Stability against breakup of α α K⁻ K⁻ μ⁻

Five point charges move in continuous three-dimensional space, with H = Σ pᵢ²/2mᵢ + Σᵢ<ⱼ qᵢqⱼ/rᵢⱼ and ħ = 1. Particles 1 to 5 are α, α, K⁻, K⁻, μ⁻, with charges +2, +2, −1, −1, −1 and masses 35.28, 35.28, 4.672, 4.672, 1 in muon masses, so that energies are in muonic hartree. Only Coulomb forces act, and nothing decays. E is the bottom of the spectrum, at zero total momentum, with identical particles symmetric in space. Labels such as 13 name groups of particles. Is there a bound state, and by how much?

All bounds are rounded outwards (lower ones down, upper ones up), with T and the required −V rounded up. Percentages come from the printed numbers and, except the first trial function's, are rounded down.

By the HVZ theorem the continuum starts at the lowest breakup into two fragments. A trial energy proves binding only against lower bounds on those. A fragment with no attraction counts as 0, and a pair with attraction −g/r and ν = 1/mᵢ + 1/mⱼ has −g²/(2ν). Triples are bounded below by a verified local energy (Barta) or by their pairs, and quadruples by a splitting into triples. Upper bounds come from Gaussians or from their own breakups. Rounded outwards:
13 (α K⁻), 14, 23, 24: g = 2, ν = 1/35.28 + 1/4.672, energy [−8.2514, −8.2513]
15 (α μ⁻), 25: g = 2, ν = 1/35.28 + 1, energy [−1.9449, −1.9448]
123 (α α K⁻), 124: [−8.2644, −8.2513], not shown to be below its pair 13
125 (α α μ⁻): [−1.9476, −1.9448], not shown to be below its pair 15
134 (α K⁻ K⁻), 234: [−11.9533, −11.9289], at least 44% below its pair 13
135 (α K⁻ μ⁻), 145, 235, 245: [−8.7852, −8.7665], at least 6.2% below its pair 13
1234 (α α K⁻ K⁻): [−16.7620, −16.5026]
1235 (α α K⁻ μ⁻), 1245: [−10.5046, −10.1961]
1345 (α K⁻ K⁻ μ⁻), 2345: [−12.0424, −11.9289]

The breakups, up to symmetry, are:
fragments | their charges | energy
135 + 24 | 0, +1 | [−17.0366, −17.0178]
1234 + 5 | +2, −1 | [−16.7620, −16.5026]
134 + 25 | 0, +1 | [−13.8982, −13.8737]
1345 + 2 | −1, +2 | [−12.0424, −11.9289]
1235 + 4 | +2, −1 | [−10.5046, −10.1961]
123 + 45 | +3, −2 | [−8.2644, −8.2513]
125 + 34 | +3, −2 | [−1.9476, −1.9448]
345 + 12 | −3, +4 | 0
The lowest is 135 + 24.

A first trial function is exp(−Σ aᵢⱼrᵢⱼ²), with a₁₃ = a₁₄ = a₂₃ = a₂₄ = 5.5, a₁₅ = a₂₅ = 0.48 and the rest zero. Its kinetic energy is (3/2)Σaν ≈ (3/2)(4 × 5.5 × 0.2424 + 2 × 0.48 × 1.028) ≈ 9.48. Each ⟨1/r⟩ is √(8/(πΩ)), where Ω is the pair's resistance in a network of conductances aᵢⱼ: Ω₁₂ = 0.1742, Ω₁₃ = Ω₁₄ = Ω₂₃ = Ω₂₄ = 0.1345, Ω₁₅ = Ω₂₅ = 1.085, Ω₃₄ = 0.1818, Ω₃₅ = Ω₄₅ = 1.133. The potential energy is 4 × 3.823 − 8 × 4.351 − 4 × 1.532 + 3.743 + 2 × 1.499 ≈ −18.90. The total, about −9.42, is 45% short of −17.0366.

Sums of such Gaussians, symmetrized and with every aᵢⱼ locally optimized as a random search adds terms, under a growing cap on their widths, give in ball arithmetic the upper bounds U. Margins are relative, and rounded down.
Gaussians | U | margin below −17.0366 | below −17.0178 (no proof) | seconds
1 | −15.30 | −10.2% | −10.1% | 0.04
4 | −16.78 | −1.51% | −1.40% | 0.2
12 | −16.99 | −0.274% | −0.164% | 0.8
35 | −17.0780 | 0.243% | 0.353% | 2.1
100 | −17.0931 | 0.331% | 0.442% | 6.2
300 | −17.0949 | 0.342% | 0.453% | 35

U first passes −17.0366 with 35 Gaussians. The system is bound, by at least 0.0583. A separate splitting of H into triples gives E ≥ −21.208, so the binding energy is at most 4.20.

In the last trial state (⟨1/r⟩ is rounded so as to raise the energy, and ⟨r⟩ is uncertified):
pairs | qᵢqⱼ | ⟨1/r⟩ | ⟨r⟩ | ⟨r⟩ of the pair alone
12 | +4 | 0.46737 | 2.33 | –
13, 14, 23, 24 | −2 | 4.3502 | 1.26 | 0.182
15, 25 | −2 | 0.83810 | 1.82 | 0.771
34 | +1 | 0.46783 | 2.34 | –
35, 45 | +1 | 0.81345 | 1.83 | –
Its potential energy is thus V ≤ −34.189, and its kinetic energy is found to be T ≤ 34.432/m₁ + 34.432/m₂ + 33.900/m₃ + 33.900/m₄ + 0.63141/m₅. For other masses the same state, best dilated, gives E ≤ −V²/(4T). That proves binding if it's below each breakup whose fragments don't have opposite charges, since a 1/r tail binds any that do. For a fragment of three or more, lighter particles keep the lower bound, and ones f times as heavy at worst multiply it by f. For example:
change | T | E ≤ | those breakups ≥ | verdict
m₁ × 0.97 | 17.126 | −17.063 | −17.037 (135 + 24) | bound
m₁ × 1.03 | 17.067 | −17.122 | −17.301 (135 + 24) | undecided
m₃ × 0.97 | 17.320 | −16.871 | −17.037 (135 + 24) | undecided
m₃ × 1.03 | 16.884 | −17.307 | −17.301 (135 + 24) | bound
m₅ × 0.97 | 17.115 | −17.074 | −17.037 (13 + 245) | bound
m₅ × 1.03 | 17.077 | −17.112 | −17.301 (13 + 245) | undecided
m₁ and m₂ × 0.97 | 17.156 | −17.033 | −17.007 (13 + 245) | bound
m₁ and m₂ × 1.03 | 17.039 | −17.150 | −17.329 (13 + 245) | undecided
m₃ and m₄ × 0.97 | 17.545 | −16.655 | −16.818 (13 + 245) | undecided
m₃ and m₄ × 1.03 | 16.673 | −17.526 | −17.518 (13 + 245) | bound
At the original masses it's enough that −V ≥ 34.133 > √(4 × 17.096 × 17.0366). The repulsions add up to at most 3.965 and can only raise thresholds, so they could all be 1.4% stronger.